A waveguide of width 2 with one bulge

x | 0 | 4 | 6 | 9 | 10 | 14 | 17 | 19 | 21 | 23 | 25
ceiling | 2 | 2 | 3 | 3 | 4 | 2 | 3 | 1 | 3 | 0 | 1
floor | 0 | 1 | 2 | 1 | 2 | 0 | 0 | −2 | −1 | −2 | −1

Two hard walls run straight between these heights, and level beyond them. Bound the eigenvalues λₙ of −∇² below the continuum.

Bounds are rounded outwards (lower ones down, upper ones up), and all levels with the potential V are rounded down. Gaps and percentages come from the printed numbers, and those over 300% keep two significant digits.

The continuum's edge is π²/4 = 2.467401. A cross-section of width w costs at least V = π²/w², so the lowest level of −f″ + Vf is a lower bound. Trial states f(x) times the local transverse ground state instead see W = V + (π²(a² + ab + b²)/3 + (a − b)²/4)/w², where a and b are the floor's and ceiling's slopes. So every level of −f″ + Wf is an upper bound (Born–Huang).

x | w | a, b | Ww²
0 to 4 | 2 to 1 | 1/4, 0 | 49π²/48 + 1/64 = 10.09
4 to 6 | 1 | 1/2, 1/2 | 5π²/4 = 12.34
6 to 9 | 1 to 2 | −1/3, 0 | 28π²/27 + 1/36 = 10.26
9 to 10 | 2 | 1, 1 | 2π² = 19.74
10 to 14 | 2 | −1/2, −1/2 | 5π²/4 = 12.34
14 to 17 | 2 to 3 | 0, 1/3 | 28π²/27 + 1/36 = 10.26
17 to 19 | 3 | −1, −1 | 2π² = 19.74
19 to 21 | 3 to 4 | 1/2, 1 | 19π²/12 + 1/16 = 15.69
21 to 23 | 4 to 2 | −1/2, −3/2 | 25π²/12 + 1/4 = 20.81
23 to 25 | 2 | 1/2, 1/2 | 5π²/4 = 12.34

At the energy edge − κ², the solution that decays on the left starts with f′/f = κ. By Sturm, a level lies lower exactly if f has a node or ends with f′/f < −κ. In unit steps, integrate with each step's least V at κ = 1.3, and with its largest W at κ = 0.71. The integration carries unrounded values.

to x | w there | least V | f′/f | largest W | f′/f
1 | 7/4 | 2.467 | 1.300 | 3.295 | 1.101
2 | 3/2 | 3.223 | 1.551 | 4.485 | 1.564
3 | 5/4 | 4.386 | 1.891 | 6.458 | 2.111
4 | 1 | 6.317 | 2.349 | 10.091 | 2.848
5 | 1 | 9.870 | 3.014 | 12.337 | 3.220
6 | 1 | 9.870 | 3.015 | 12.337 | 3.221
7 | 4/3 | 5.552 | 2.194 | 10.263 | 2.882
8 | 5/3 | 3.553 | 1.682 | 5.773 | 1.967
9 | 2 | 2.467 | 1.325 | 3.695 | 1.354
10 | 2 | 2.467 | 1.302 | 4.935 | 1.711
11 | 2 | 2.467 | 1.300 | 3.084 | 1.120
12 | 2 | 2.467 | 1.300 | 3.084 | 1.066
13 | 2 | 2.467 | 1.300 | 3.084 | 1.060
14 | 2 | 2.467 | 1.300 | 3.084 | 1.059
15 | 7/3 | 1.813 | 1.050 | 2.566 | 0.829
16 | 8/3 | 1.388 | 0.831 | 1.885 | 0.404
17 | 3 | 1.097 | 0.639 | 1.443 | −0.154
18 | 3 | 1.097 | 0.588 | 2.193 | 0.070
19 | 3 | 1.097 | 0.572 | 2.193 | 0.266
20 | 7/2 | 0.806 | 0.383 | 1.743 | 0.022
21 | 4 | 0.617 | 0.152 | 1.281 | −0.849
22 | 3 | 0.617 | −0.015 | 2.312 | −2.258
23 | 2 | 1.097 | 0.278 | 5.203 | node
24 | 2 | 2.467 | 1.181 | 3.084 | –
25 | 2 | 2.467 | 1.291 | 3.084 | –

The first ends above −1.3 with no node, so no level is below 0.7774. The second has a node, so λ₁ ≤ 1.964. These and finer steps give these levels, where with V only the first is a bound:

step | levels with V | with W
1 | 0.9457, 1.410, 1.889, 2.3879 | 1.958, 2.215
1/4 | 1.027, 1.487, 2.028 | 1.779, 2.022
1/32 | 1.055, 1.514, 2.073 | 1.730, 1.979

Cutting off a lead 1.5 widths down with a Robin wall of coefficient κ leaves a tail that costs at least its threshold minus κ². So λₙ is at least the smaller of that and the cut region's n-th level, which finite elements bound by Lehmann–Goerisch. The same functions, with tails that decay at the rate κ, give upper bounds. Binding is the edge minus the upper bound.

n | κ | lower | upper | binding/edge | gap/binding
1 | 1.017 | 1.43255 | 1.43258 | 41.9% | 0.0029%
2 | 0.7946 | 1.83585 | 1.83586 | 25.6% | 0.0016%
3 | 0.2198 | 2.41896 | 2.41904 | 1.96% | 0.17%

Neumann cuts at x = 0 and 25 leave level 4 at or above 2.907, so exactly three levels lie below the edge. Of the binding energies of the first three, in steps of 1/32, V gives 136%, 151% and 820%, and W gives 71%, 77% and nothing.